Casimir inequalities for a spin-(1, ½, ½, ½) Heisenberg strip with four sites, one triangle and one square per cell

Each cell n ∈ ℤ has spins aₙ, bₙ, cₙ and dₙ of lengths 1, ½, ½ and ½ (ħ = 1), and

H = Σₙ [aₙ·bₙ + aₙ·cₙ + aₙ·dₙ + dₙ·aₙ₊₁ + bₙ·cₙ + cₙ·aₙ₊₁].

Bound the ground-state energy per cell, e, in exact rationals by adding angular momenta.

Bounds and percentage ranges are rounded outwards (lower ends down, upper ends up), but a fraction's decimal after ≈ is rounded to the nearest. The gap and percentages come from the printed bounds.

Averaged over n, let x = ⟨aₙ·bₙ⟩, y = ⟨aₙ·cₙ⟩, z = ⟨aₙ·dₙ⟩, u = ⟨dₙ·aₙ₊₁⟩, v = ⟨bₙ·cₙ⟩ and w = ⟨cₙ·aₙ₊₁⟩, so that e = x + y + z + u + v + w. A block here is two groups of spins, with one coupling inside each and one between them. The pairs in a group of total length A add up to [A(A + 1) − Σs(s + 1)]/2, and groups of lengths A ≥ B have a scalar product in [−B(A + 1), AB]. A block's lowest level is a linear inequality on the means, and a linear program combines these.

Single bonds give x ≥ −1, y ≥ −1, z ≥ −1, u ≥ −1, v ≥ −3/4 and w ≥ −1, so e ≥ −1 − 1 − 1 − 1 − 3/4 − 1 = −23/4 = −5.75.

Blocks of three spins:
- With a₁ + c₁ of length ½ or 3/2, 3 b₁·(a₁ + c₁) + a₁·c₁ is at least −9/4 − 1 = −13/4 or −15/4 + 1/2 = −13/4, so 3x + y + 3v ≥ −13/4 (the last optimum had −25/4).
- c₁·(a₁ + a₂) ≥ −½×(2 + 1), so y + w ≥ −3/2 (was −2).
- d₁·(a₁ + a₂) ≥ −½×(2 + 1), so z + u ≥ −3/2 (was −2).
Then e = (1/3)(3x + y + 3v) + (2/3)(y + w) + (z + u) + (1/3)w ≥ −13/12 − 1 − 3/2 − 1/3 = −47/12 ≈ −3.9167. An optimal point is x = −1, y = −1/2, z = −1, u = −1/2, v = 1/12, w = −1.

Blocks of up to four spins:
- With b₁ + c₁ of length 0 or 1, a₁·(b₁ + c₁) + 2 b₁·c₁ is at least 0 − 3/2 = −3/2 or −2 + 1/2 = −3/2, so x + y + 2v ≥ −3/2.
- a₂·(c₁ + b₂ + d₂) ≥ −1×(3/2 + 1), so x + z + w ≥ −5/2 (was −3).
- a₂·(c₁ + d₁ + b₂) ≥ −1×(3/2 + 1), so x + u + w ≥ −5/2.
Then e = (1/2)(x + y + 2v) + (1/4)(x + z + w) + (1/4)(x + u + w) + (1/2)(y + w) + (3/4)(z + u) ≥ −3/4 − 5/8 − 5/8 − 3/4 − 9/8 = −31/8 = −3.875. An optimal point is x = −3/4, y = −1/2, z = −3/4, u = −3/4, v = −1/8, w = −1.

Blocks of five spins:
- a₂·(c₁ + d₁ + b₂ + d₂) ≥ −1×(2 + 1), so x + z + u + w ≥ −3 (was −13/4).
Then e = (1/2)(x + y + 2v) + (1/2)(x + z + u + w) + (1/2)(y + w) + (1/2)(z + u) ≥ −3/4 − 3/2 − 3/4 − 3/4 = −15/4 = −3.75. An optimal point is x = −1/2, y = −1/2, z = −1/2, u = −1, v = −1/4, w = −1. Such blocks of six gain nothing in x, y, z, u, v and w alone.

Bring in the uncoupled p = ⟨cₙ·dₙ⟩, q = ⟨bₙ·dₙ⟩, r = ⟨dₙ·bₙ₊₁⟩ and t = ⟨cₙ·bₙ₊₁⟩, which must cancel in the end:
- With a₂ + b₂ of length ½ or 3/2, (a₂ + b₂)·(c₁ + d₁ + c₂ + d₂) + 2 a₂·b₂ is at least −3/2 − 2 = −7/2 or −9/2 + 1 = −7/2, so 2x + y + z + u + v + w + q + r + t ≥ −7/2.
- With c₁ + d₁ of length 0 or 1, (a₁ + a₂)·(c₁ + d₁) + 3 c₁·d₁ is at least 0 − 9/4 = −9/4 or −3 + 3/4 = −9/4, so y + z + u + w + 3p ≥ −9/4.
- c₁·(a₁ + b₁ + a₂) ≥ −½×(5/2 + 1), so y + v + w ≥ −7/4.
- With b₁ + c₁ of length 0 or 1, −2 d₁·(b₁ + c₁) + b₁·c₁ is at least 0 − 3/4 = −3/4 or −1 + 1/4 = −3/4, so v − 2p − 2q ≥ −3/4.
- With c₁ + d₁ of length 0 or 1, −2 b₂·(c₁ + d₁) + c₁·d₁ is at least 0 − 3/4 = −3/4 or −1 + 1/4 = −3/4, so p − 2r − 2t ≥ −3/4.
Then e = (1/2)(2x + y + z + u + v + w + q + r + t) + (1/12)(y + z + u + w + 3p) + (1/4)(y + v + w) + (1/6)(y + w) + (5/12)(z + u) + (1/4)(v − 2p − 2q) + (1/4)(p − 2r − 2t) ≥ −7/4 − 3/16 − 7/16 − 1/4 − 5/8 − 3/16 − 3/16 = −29/8 = −3.625. An optimal point is x = −3/8, y = −5/8, z = −3/4, u = −3/4, v = −1/4, w = −7/8, p = 1/4, q = 0, r = 1/4, t = 1/4.

All two-group blocks of up to six among seven consecutive spins (ordered a₁, b₁, c₁, d₁, a₂, …), with 24 unknowns, give e ≥ −13/4 = −3.25 from 7 inequalities, a separate certificate that is not printed. The uncoupled p, q, r and t were picked with hindsight, by trying subsets of the means in this program's certificate.

From above, take products of blocks in which two groups at full length are coupled to their least total spin. The projection theorem gives the moments, and a bond between blocks has their product. Periods of 1 and 2 cells were searched.
- Single spins, repeated every cell: point a₁ up and b₁, c₁, d₁ down. Then x = −1/2, y = −1/2, z = −1/2, u = −1/2, v = 1/4 and w = −1/2, so e ≤ −9/4 = −2.25.
- Pairs: nothing lower was found.
- Up to five spins, repeated every cell: couple c₁ + d₁ + b₂ (spin 3/2) with a₂ to total spin ½, pointing up, so that, for example, ⟨c₁·a₂⟩ = −5/6, ⟨cᶻ₁⟩ = 5/18 and ⟨aᶻ₂⟩ = −1/3. Then x = −5/6, y = −5/54, z = −5/54, u = −5/6, v = 25/324 and w = −5/6, so e ≤ −845/324 ≈ −2.6080.

Numerically, locally translation-invariant density matrices on 10 spins certify e ≥ −3.161 (1 s for the best cluster tried), and a matrix-product state of bond dimension 32 certifies e ≤ −3.127 (0.8 s). The gap between the rational bounds −13/4 (from all two-group blocks) and −845/324 is 0.642, about 21% of |e| ≈ 3.127. By the numerical bounds, the rational lower bound's own error is 13 to 20% of that gap.

The matrix-product state has x = −0.762, y = −0.603, z = −0.641, u = −0.637, v = 0.209, w = −0.694, p = 0.249, q = 0.220, r = 0.229 and t = 0.233 (uncertified). Its excess over −29/8 is the sum of each inequality's slack times its multiplier:

inequality | slack | multiplier | product
2x + y + z + u + v + w + q + r + t ≥ −7/2 | 0.292 | 1/2 | 0.146
y + z + u + w + 3p ≥ −9/4 | 0.422 | 1/12 | 0.035
y + v + w ≥ −7/4 | 0.662 | 1/4 | 0.166
y + w ≥ −3/2 | 0.203 | 1/6 | 0.034
z + u ≥ −3/2 | 0.222 | 5/12 | 0.093
v − 2p − 2q ≥ −3/4 | 0.021 | 1/4 | 0.005
p − 2r − 2t ≥ −3/4 | 0.075 | 1/4 | 0.019

These products, from the rounded means, add up to 0.498.

With coupling J on the w bonds, e = x + y + z + u + v + Jw. Keep to coupled pairs. Other blocks then matter too:
- a₂·(d₁ + b₂ + c₂ + d₂) ≥ −1×(2 + 1), so x + y + z + u ≥ −3.
- a₂·(c₁ + d₁ + b₂ + c₂ + d₂) ≥ −1×(5/2 + 1), so x + y + z + u + w ≥ −7/2.

J | optimal x, y, z, u, v, w | e ≥
0 to 1/2 | −7/8, −5/8, −1, −1/2, 0, −1/2 | −3 − (1/2)J
1/2 to 4 | −1/2, −1/2, −1, −1/2, −1/4, −1 | −11/4 − J